Density-matrix bounds for sextet OsO⁺ as its bond stretches, (11e, 9o)

The bond length is set to r = 1.5, 1.74, 2.1, 2.5, 3, 3.5 and 4.3 Å. At each point H is the Coulomb Hamiltonian of 11 electrons in the 9 natural orbitals of a ⁶A₁ CASSCF/def2-SVP (core potential on Os) solution, with 6 inner orbitals (4 a₁, 1 b₁, 1 b₂) kept full. This finite model is defined by its integrals in double precision, and its lower bounds say nothing about the continuum.

Orbitals at 1.74 Å (C2v labels; main atomic weights):
1 (b₁), 2 (b₂): π; O 2p 54%, Os 5d 45%
3 (a₁): σ; O 2p 66%, Os 5d 30%
4 (b₁), 5 (b₂): π*; Os 5d 53%, O 2p 46%
6 (a₁): σ on Os; Os 6s 54%, Os 5d 34%
7 (a₁), 8 (a₂): Os 5dδ
9 (a₁): σ*; Os 6s 32%, Os 5d 29%, O 2p 25%, non-valence 11%

E(r) is H's lowest sextet eigenvalue, in millihartree (mEh) from −164.285 hartree. The correlation energy will mean its depth below Φ, the high-spin determinant of these orbitals with most weight in that state. How do the lower bounds hold up along this path, and what do they prove about its shape?

Energy bounds are rounded outwards (lower ones down, upper ones up). The gaps and percentages that follow come from the printed numbers.

⟨H⟩ is linear in the one- and two-electron density matrices (the moments), so its minimum under conditions that every state obeys is a lower bound, here certified in interval arithmetic. The minimizing moments are called the optimum. With annihilators a, occupations n = a†a and their total N, ⟨B†B⟩ ≥ 0 for any linear combination B of monomials aa (D), a†a† (Q) or a†a (G). For aaa (T1) or a†aa (T2), the three-electron terms cancel in ⟨B†B + BB†⟩ ≥ 0. T2′ is ⟨B†B + CC†⟩ ≥ 0, where C is of type a†aa and B adds single annihilators to it. The moments are averaged over the sextet (Ψ's below, too), and obey the sum rules ⟨S²⟩ = 35/4 and ⟨X(N − 11)⟩ = 0 for X = 1 or a†a.

Full CI gives the trial state Ψ (⁶A₁), which is numerically exact, so the gaps below are the lower bounds' own slack.
r | natural occupations | weight of Φ | correlation energy | E ≤
1.5 Å | 1.98 1.98 1.95 1.02 1.02 1.00 1.00 1.00 0.05 | 0.95 | 78.4 | −26.933
1.74 Å | 1.95 1.95 1.92 1.05 1.05 1.01 1.00 1.00 0.08 | 0.91 | 112 | −112.39
2.1 Å | 1.87 1.87 1.85 1.12 1.12 1.01 1.00 1.00 0.15 | 0.81 | 161 | −73.47
2.5 Å | 1.70 1.70 1.54 1.29 1.29 1.01 1.00 1.00 0.47 | 0.51 | 244 | −24.8
3 Å | 2.00 2.00 1.02 1.02 1.00 1.00 1.00 0.98 0.98 | 0.19 | 310 | −25.17
3.5 Å | 2.00 2.00 1.01 1.01 1.00 1.00 1.00 0.99 0.99 | 0.18 | 334 | −24.27
4.3 Å | 2.00 2.00 1.00 1.00 1.00 1.00 1.00 1.00 1.00 | 0.18 | 352 | −21.49
At 2.5 Å, 3 Å, 3.5 Å and 4.3 Å, Φ is a poor reference. It may lie well above the Hartree–Fock determinant, which would make the relative gaps there look smaller.

Lower bounds, with each gap as a share of the correlation energy:
r | DQ | DQG | DQG+T1 | DQG+T1+T2′
1.5 Å | −834 (1029%) | −45.49 (24%) | −35.12 (10%) | −28.769 (2.3%)
1.74 Å | −1313 (1072%) | −140.3 (25%) | −127.71 (14%) | −117.36 (4.4%)
2.1 Å | −1855 (1107%) | −115.4 (26%) | −105.9 (20%) | −85.88 (7.7%)
2.5 Å | −2163 (876%) | −76.2 (21%) | −71.4 (19%) | −48.2 (9.6%)
3 Å | −2260 (721%) | −47.7 (7.3%) | −46.0 (6.7%) | −36.06 (3.5%)
3.5 Å | −2444 (724%) | −46.0 (6.5%) | −44.9 (6.2%) | −35.45 (3.3%)
4.3 Å | −2654 (748%) | −43.3 (6.2%) | −42.3 (5.9%) | −32.99 (3.3%)
mean seconds | 0.1 | 0.3 | 0.6 | 4.5

Next is the DQG optimum, uncertified. An eigenvalue is the least value of a condition's mean square over B with coefficients of norm 1 (– if above −10⁻⁵). At 2.1 Å, 2.5 Å, 3 Å, 3.5 Å and 4.3 Å another sextet is so close that the optimum may resemble a mixture of states.
r | DQG gap | largest difference from Ψ's occupations | T1 eigenvalue | T2 eigenvalue | gap closed by T1
1.5 Å | 18.557 | 0.033 | −0.019 | −0.029 | 56%
1.74 Å | 27.91 | 0.062 | −0.032 | −0.054 | 45%
2.1 Å | 41.93 | 0.13 | −0.057 | −0.098 | 23%
2.5 Å | 51.4 | 0.22 | −0.059 | −0.12 | 9.3%
3 Å | 22.53 | 0.78 | −0.19 | −0.26 | 7.5%
3.5 Å | 21.73 | 0.78 | −0.21 | −0.31 | 5.1%
4.3 Å | 21.81 | 0.78 | −0.19 | −0.30 | 4.6%

At 1.74 Å, Ψ has the leading weights |222111110⟩ 0.908, |112221110⟩ 0.025, |121211111⟩ 0.019 (digits are occupations of that point's natural orbitals, in order). The DQG optimum violates T2, for example on orbitals 1 [π], 4 [π*] and 7 [Os 5dδ]. Take B₁ = a†₇↓a₄↓a₁↑ and B₂ = a†₇↑a₄↑a₁↑ (braces are anticommutators).
rounded mean of | Ψ | DQG
{B₁†, B₁} = n₁↑n₄↓(1−n₇↓) + (1−n₁↑)(1−n₄↓)n₇↓ = n₇↓ + n₁↑n₄↓ − n₁↑n₇↓ − n₄↓n₇↓ | 0.175 | 0.148
{B₂†, B₂} = n₁↑n₄↑(1−n₇↑) + (1−n₁↑)(1−n₄↑)n₇↑ | 0.167 | 0.135
{B₁†, B₂} = −[n₁↑ + (1−n₁↑)]a†₄↓a†₇↑a₇↓a₄↑ = −a†₄↓a†₇↑a₇↓a₄↑ | −0.158 | −0.156
In the last column the cross term's size exceeds the Cauchy–Schwarz limit √(0.148×0.135) = 0.141. For B = B₁ + B₂, ⟨B†B + BB†⟩ = 0.148 + 0.135 − 2×0.156 = −0.029, against 0.026 in Ψ. Alone, this 2×2 block gives E ≥ −139.7, closing 2.1% of the gap.

That optimum also violates T1, for example on orbitals 1 [π], 4 [π*] and 6 [σ on Os]. Take B₁ = a₆↑a₄↓a₁↑ and B₂ = a₆↓a₄↑a₁↑.
rounded mean of | Ψ | DQG
{B₁†, B₁} = n₁↑n₄↓n₆↑ + (1−n₁↑)(1−n₄↓)(1−n₆↑) = 1 − n₁↑ − n₄↓ − n₆↑ + n₁↑n₄↓ + n₁↑n₆↑ + n₄↓n₆↑ | 0.177 | 0.159
{B₂†, B₂} = n₁↑n₄↑n₆↓ + (1−n₁↑)(1−n₄↑)(1−n₆↓) | 0.169 | 0.145
{B₁†, B₂} = [n₁↑ + (1−n₁↑)]a†₄↓a†₆↑a₆↓a₄↑ = a†₄↓a†₆↑a₆↓a₄↑ | 0.157 | 0.164
In the last column the cross term's size exceeds the Cauchy–Schwarz limit √(0.159×0.145) = 0.152. For B = B₁ − B₂, ⟨B†B + BB†⟩ = 0.159 + 0.145 − 2×0.164 = −0.024, against 0.032 in Ψ. Alone, this 2×2 block gives E ≥ −139.9, closing 1.4% of the gap.

At 2.5 Å, where the DQG gap is largest in mEh, Ψ has the leading weights |222111110⟩ 0.512, |112221110⟩ 0.123, |121211111⟩ 0.069. The DQG optimum violates T1, for example on orbitals 3 [σ], 6 [σ on Os] and 9 [σ*]. Take B₁ = a₆↓a₆↑a₃↑ and B₂ = a₉↓a₉↑a₃↑.
rounded mean of | Ψ | DQG
{B₁†, B₁} = n₃↑n₆↑n₆↓ + (1−n₃↑)(1−n₆↑)(1−n₆↓) = 1 − n₃↑ − n₆↑ − n₆↓ + n₃↑n₆↑ + n₃↑n₆↓ + n₆↑n₆↓ | 0.002 | 0.068
{B₂†, B₂} = n₃↑n₉↑n₉↓ + (1−n₃↑)(1−n₉↑)(1−n₉↓) | 0.004 | −0.009
{B₁†, B₂} = [n₃↑ + (1−n₃↑)]a†₆↑a†₆↓a₉↓a₉↑ = a†₆↑a†₆↓a₉↓a₉↑ | 0.000 | −0.046
The last column's −0.009 for B₂ is already impossible, and the cross term makes it worse. For B = B₁ + 2B₂, ⟨B†B + BB†⟩ = 0.068 − 4×0.009 − 4×0.046 = −0.152, against 0.018 in Ψ. Alone, this 2×2 block gives E ≥ −75.9, closing 0.6% of the gap.

That optimum also violates T2, for example on orbitals 1 [π], 3 [σ] and 9 [σ*]. Take B₁ = a†₁↑a₉↑a₃↑ and B₂ = a†₁↓a₉↓a₃↑.
rounded mean of | Ψ | DQG
{B₁†, B₁} = (1−n₁↑)n₃↑n₉↑ + n₁↑(1−n₃↑)(1−n₉↑) = n₁↑ − n₁↑n₃↑ − n₁↑n₉↑ + n₃↑n₉↑ | 0.069 | 0.035
{B₂†, B₂} = (1−n₁↓)n₃↑n₉↓ + n₁↓(1−n₃↑)(1−n₉↓) | 0.047 | 0.006
{B₁†, B₂} = −[n₃↑ + (1−n₃↑)]a†₁↓a†₉↑a₉↓a₁↑ = −a†₁↓a†₉↑a₉↓a₁↑ | −0.016 | −0.049
In the last column the cross term's size exceeds the Cauchy–Schwarz limit √(0.035×0.006) = 0.014. For B = B₁ + B₂, ⟨B†B + BB†⟩ = 0.035 + 0.006 − 2×0.049 = −0.057, against 0.084 in Ψ. Alone, this 2×2 block gains next to nothing.

At 4.3 Å, Ψ has the leading weights |221111111⟩ 0.300, |221211110⟩ 0.176, |222111101⟩ 0.176. The DQG optimum violates T1, for example on orbitals 4 [π], 5 [σ on Os] and 9 [π*]. Take B₁ = a₉↓a₅↑a₄↑ and B₂ = a₉↑a₅↓a₄↑.
rounded mean of | Ψ | DQG
{B₁†, B₁} = n₄↑n₅↑n₉↓ + (1−n₄↑)(1−n₅↑)(1−n₉↓) = 1 − n₄↑ − n₅↑ − n₉↓ + n₄↑n₅↑ + n₄↑n₉↓ + n₅↑n₉↓ | 0.108 | 0.090
{B₂†, B₂} = n₄↑n₅↓n₉↑ + (1−n₄↑)(1−n₅↓)(1−n₉↑) | 0.167 | 0.005
{B₁†, B₂} = [n₄↑ + (1−n₄↑)]a†₅↑a†₉↓a₉↑a₅↓ = a†₅↑a†₉↓a₉↑a₅↓ | 0.050 | 0.130
In the last column the cross term's size exceeds the Cauchy–Schwarz limit √(0.090×0.005) = 0.021. For B = B₁ − B₂, ⟨B†B + BB†⟩ = 0.090 + 0.005 − 2×0.130 = −0.165, against 0.175 in Ψ. Alone, this 2×2 block gains next to nothing.

One point's lower bound and another's upper bound enclose E(4.3 Å) − E(1.74 Å), which the trial energies put at 90.9.
conditions | at least | at most | width over that
DQG | −43.3 − (−112.39) = 69.09 | −21.49 − (−140.3) = 118.81 | 55%
DQG+T1 | −42.3 − (−112.39) = 70.09 | −21.49 − (−127.71) = 106.22 | 40%
DQG+T1+T2′ | −32.99 − (−112.39) = 79.4 | −21.49 − (−117.36) = 95.87 | 18%
DQG+T1 proves that 1.74 Å is the lowest of these points in this orbital space, whereas DQG cannot rule out 2.1 Å.